Is the CCSD density matrix that of any state? MgBr₂ with Mg–Br1 at 4 Å, (10e, 9o)

The model geometry is linear, with these bond lengths in Å: each Mg–Br 2.34. From there Mg–Br1 is set to 4 Å, the pieces moving rigidly. H is the Coulomb Hamiltonian of 10 electrons in the 9 natural orbitals of a ¹A₁ CASSCF/cc-pVDZ solution, with 36 inner orbitals (18 a₁, 2 a₂, 8 b₁, 8 b₂) kept full. This finite model is defined by its integrals in double precision, and its lower bounds say nothing about the continuum.

Orbitals (C2v labels; main atomic weights; outer means beyond the valence shells):
1 (a₁): Br2 4sσ
2 (b₁), 3 (b₂): Br2 4pπ
4 (a₁): σ on Br2; Br2 4p 84%
5 (a₁): σ(Mg–Br1); Br1 4p 70%, Mg 3s 22%
6 (a₁): σ*(Mg–Br1); Mg 3s 48%, Br1 4p 30%
7 (a₁): outer Br2 dσ
8 (b₁), 9 (b₂): outer Br2 dπ

The determinant Φ with occupations |222220000⟩ lies at −5344.4144 hartree. E is H's lowest singlet eigenvalue, in millihartree (mEh) from there, and −E will be called the correlation energy. Which positivity conditions do the CCSD moments break, and does that take the CCSD energy below E?

Energy bounds are rounded outwards (lower ones down, upper ones up), and the Hartree–Fock, MP2, CCSD and CCSD(T) energies towards E. The bounds' gaps, and the percentages that follow, come from the printed numbers.

⟨H⟩ is linear in the one- and two-electron density matrices (the moments), so its minimum under conditions that every state obeys is a lower bound, here certified in interval arithmetic. The minimizing moments are called the optimum. With annihilators a, occupations n = a†a and their total N, ⟨B†B⟩ ≥ 0 for any linear combination B of monomials aa (D), a†a† (Q) or a†a (G). For aaa (T1) or a†aa (T2), the three-electron terms cancel in ⟨B†B + BB†⟩ ≥ 0. The moments are spin-invariant, and obey the sum rules ⟨X(N − 10)⟩ = ⟨XS_z⟩ = 0 for X = 1 or a†a.

Full CI (1,436 ¹A₁ functions) gives a state Ψ with the leading weights |222220000⟩ 0.861, |222202000⟩ 0.113, |212120110⟩ 0.0041, |221120101⟩ 0.0041, |222020200⟩ 0.0027, |211220011⟩ 0.0025. Ψ proves E ≤ −83.235 and is numerically exact, so a lower bound's gap to that is its own slack. MP2, CCSD (iterated from the CISD amplitudes) and CCSD(T) are floating-point values for the same H, on the restricted Hartree–Fock solution that Φ relaxes to. Its HOMO–LUMO gap is 0.27 hartree. In mEh from Φ, it lies at −7.052, MP2 at −61.064, CCSD at −82.728 and CCSD(T) at −83.197.

The CCSD moments are symmetrized matrix elements between its left (Λ) and right states. They obey the sum rules and give its energy, but since the two states differ, squares need not be positive. Like the optima, they are uncertified. In this selection, n with no arrow counts both spins, and S is an orbital's spin.
rounded mean of | Ψ | CCSD | DQG+T1+T2 | DQG
n₁ | 1.999 | 1.999 | 1.999 | 1.997
n₂, n₃ | 1.987 | 1.988 | 1.987 | 1.981
n₄ | 1.975 | 1.975 | 1.975 | 1.974
n₅ | 1.767 | 1.770 | 1.767 | 1.767
n₆ | 0.234 | 0.231 | 0.234 | 0.241
n₇ | 0.018 | 0.018 | 0.018 | 0.022
n₈, n₉ | 0.016 | 0.016 | 0.016 | 0.018
a†₆↑a†₆↓a₅↓a₅↑ | −0.320 | −0.319 | −0.320 | −0.318
a†₇↑a†₇↓a₄↓a₄↑ | −0.055 | −0.055 | −0.055 | −0.042
a†₈↑a†₈↓a₂↓a₂↑ | −0.044 | −0.044 | −0.044 | −0.050
S₄·S₇ | −0.007 | −0.007 | −0.007 | −0.008
S₂·S₈ | −0.006 | −0.006 | −0.006 | −0.006

An eigenvalue is the least value of a condition's mean square over B with coefficients of norm 1. For the CCSD moments:
condition | eigenvalue | its operator B
D | −0.00015 | 0.58 a₇↓a₆↑ − 0.58 a₇↑a₆↓ − 0.32 a₆↓a₆↑ − 0.28 a₇↓a₇↑ − 0.21 a₈↓a₈↑ + …
Q | −0.00010 | 0.62 a†₄↑a†₅↓ − 0.62 a†₄↓a†₅↑ − 0.37 a†₅↑a†₅↓ − 0.14 a†₂↑a†₂↓ − 0.14 a†₃↑a†₃↓ + …
G | −0.00026 | 0.38 a†₅↑a₆↑ + 0.38 a†₅↓a₆↓ − 0.34 a†₄↑a₆↑ − 0.34 a†₄↓a₆↓ − 0.27 a†₅↑a₇↑ + …
T1 | −0.00003 | 0.53 a₆↓a₅↑a₄↑ − 0.51 a₆↑a₅↓a₄↑ + 0.41 a₇↑a₆↓a₅↑ − 0.35 a₆↓a₆↑a₅↑ − 0.30 a₇↑a₆↑a₅↓ + …
T2 | −0.00084 | 0.40 n₆↓a₆↑ − 0.34 n₆↑a₅↑ − 0.31 n₅↓a₆↑ + 0.30 a†₆↓a₅↓a₅↑ + 0.25 a†₅↓a₆↓a₆↑ + …

CCSD violates D, for example on orbitals 6 [σ*(Mg–Br1)], 7 [outer Br2 dσ] and 8 [outer Br2 dπ]. Take B₁ = a₈↑a₇↑ and B₂ = a₈↑a₆↑.
rounded mean of | Ψ | CCSD
B₁†B₁ = n₇↑n₈↑ | 0.001486 | 0.001355
B₂†B₂ = n₆↑n₈↑ | 0.001000 | 0.000018
B₁†B₂ = n₈↑a†₇↑a₆↑ | 0.000244 | 0.000246
In the last column the cross term's size exceeds the Cauchy–Schwarz limit √(0.001355×0.000018) = 0.000156. For B = B₁ − 4B₂, ⟨B†B⟩ = 0.001355 + 16×0.000018 − 8×0.000246 = −0.000325, against 0.015534 in Ψ.

CCSD violates Q, for example on orbitals 4 [σ on Br2], 5 [σ(Mg–Br1)], 6 [σ*(Mg–Br1)] and 7 [outer Br2 dσ]. Take B₁ = a†₆↑a†₇↑ and B₂ = a†₄↑a†₅↑.
rounded mean of | Ψ | CCSD
B₁†B₁ = (1−n₆↑)(1−n₇↑) = 1 − n₆↑ − n₇↑ + n₆↑n₇↑ | 0.87505 | 0.87547
B₂†B₂ = (1−n₄↑)(1−n₅↑) = 1 − n₄↑ − n₅↑ + n₄↑n₅↑ | 0.00146 | −0.00001
B₁†B₂ = a₇↑a₆↑a†₄↑a†₅↑ = a†₄↑a†₅↑a₇↑a₆↑ | −0.00674 | −0.00615
The last column's −0.00001 for B₂ is already impossible, and the cross term makes it worse. For B = B₁ + 84B₂, ⟨B†B⟩ = 0.87547 − 7056×0.00001 − 168×0.00615 = −0.22829, against 10.04449 in Ψ.

CCSD violates G, for example on orbitals 5 [σ(Mg–Br1)], 6 [σ*(Mg–Br1)] and 7 [outer Br2 dσ]. Take B₁ = a†₆↑a₅↓, B₂ = a†₅↑a₆↓ and B₃ = a†₅↑a₇↓.
rounded mean of | Ψ | CCSD
B₁†B₁ = n₅↓(1−n₆↑) = n₅↓ − n₅↓n₆↑ | 0.88286 | 0.88418
B₂†B₂ = (1−n₅↑)n₆↓ = n₆↓ − n₅↑n₆↓ | 0.11629 | 0.11505
B₃†B₃ = (1−n₅↑)n₇↓ = n₇↓ − n₅↑n₇↓ | 0.00112 | 0.00002
B₁†B₂ = a†₅↓a₆↑a†₅↑a₆↓ = −a†₅↑a†₅↓a₆↓a₆↑ | 0.32010 | 0.31878
B₁†B₃ = a†₅↓a₆↑a†₅↑a₇↓ = −a†₅↑a†₅↓a₇↓a₆↑ | −0.00555 | −0.00595
B₂†B₃ = (1 − n₅↑)a†₆↓a₇↓ | −0.00179 | −0.00203
For B = 3B₁ − 8B₂ + 15B₃, the last column gives ⟨B†B⟩ = 9×0.88418 + 64×0.11505 + 225×0.00002 − 48×0.31878 − 90×0.00595 + 240×0.00203 = −0.02442, against 0.20560 in Ψ.

The lower bounds L are:
conditions | L | gap over −E | seconds
DQ | −454.125 | 446% | 0.2
DQG | −89.713 | 7.8% | 0.4
DQG+T1 | −85.316 | 2.5% | 0.8
DQG+T1+T2 | −83.332 | 0.12% | 5.9
Each comes with an identity ⟨H⟩ − L = a sum of squares, which holds for any moments that obey the sum rules. Split by condition, the certificates found give, in mEh:
certificate | moments | D | Q | G | T1 | T2 | rounding | ⟨H⟩ − L
DQ | Ψ | 124.228 | 246.661 | – | – | – | 0.001 | 370.890
DQ | CCSD | 123.807 | 247.589 | – | – | – | 0.001 | 371.397
DQG | Ψ | 1.605 | 0.966 | 3.907 | – | – | 0.000 | 6.478
DQG | CCSD | 1.541 | 1.091 | 4.353 | – | – | 0.000 | 6.985
DQG+T1 | Ψ | 0.046 | 0.250 | 0.737 | 1.047 | – | 0.001 | 2.081
DQG+T1 | CCSD | 0.056 | 0.302 | 1.310 | 0.920 | – | 0.000 | 2.588
DQG+T1+T2 | Ψ | 0.000 | 0.001 | 0.030 | 0.001 | 0.065 | 0.000 | 0.097
DQG+T1+T2 | CCSD | 0.000 | 0.033 | 0.115 | 0.003 | 0.453 | 0.000 | 0.604

CCSD is at least 0.507 mEh above E (about 0.61% of −E), although no state has its moments. CCSD(T) is at least 0.038 mEh above E (about 0.046% of −E). MP2 is at least 22.171 mEh above E (about 27% of −E).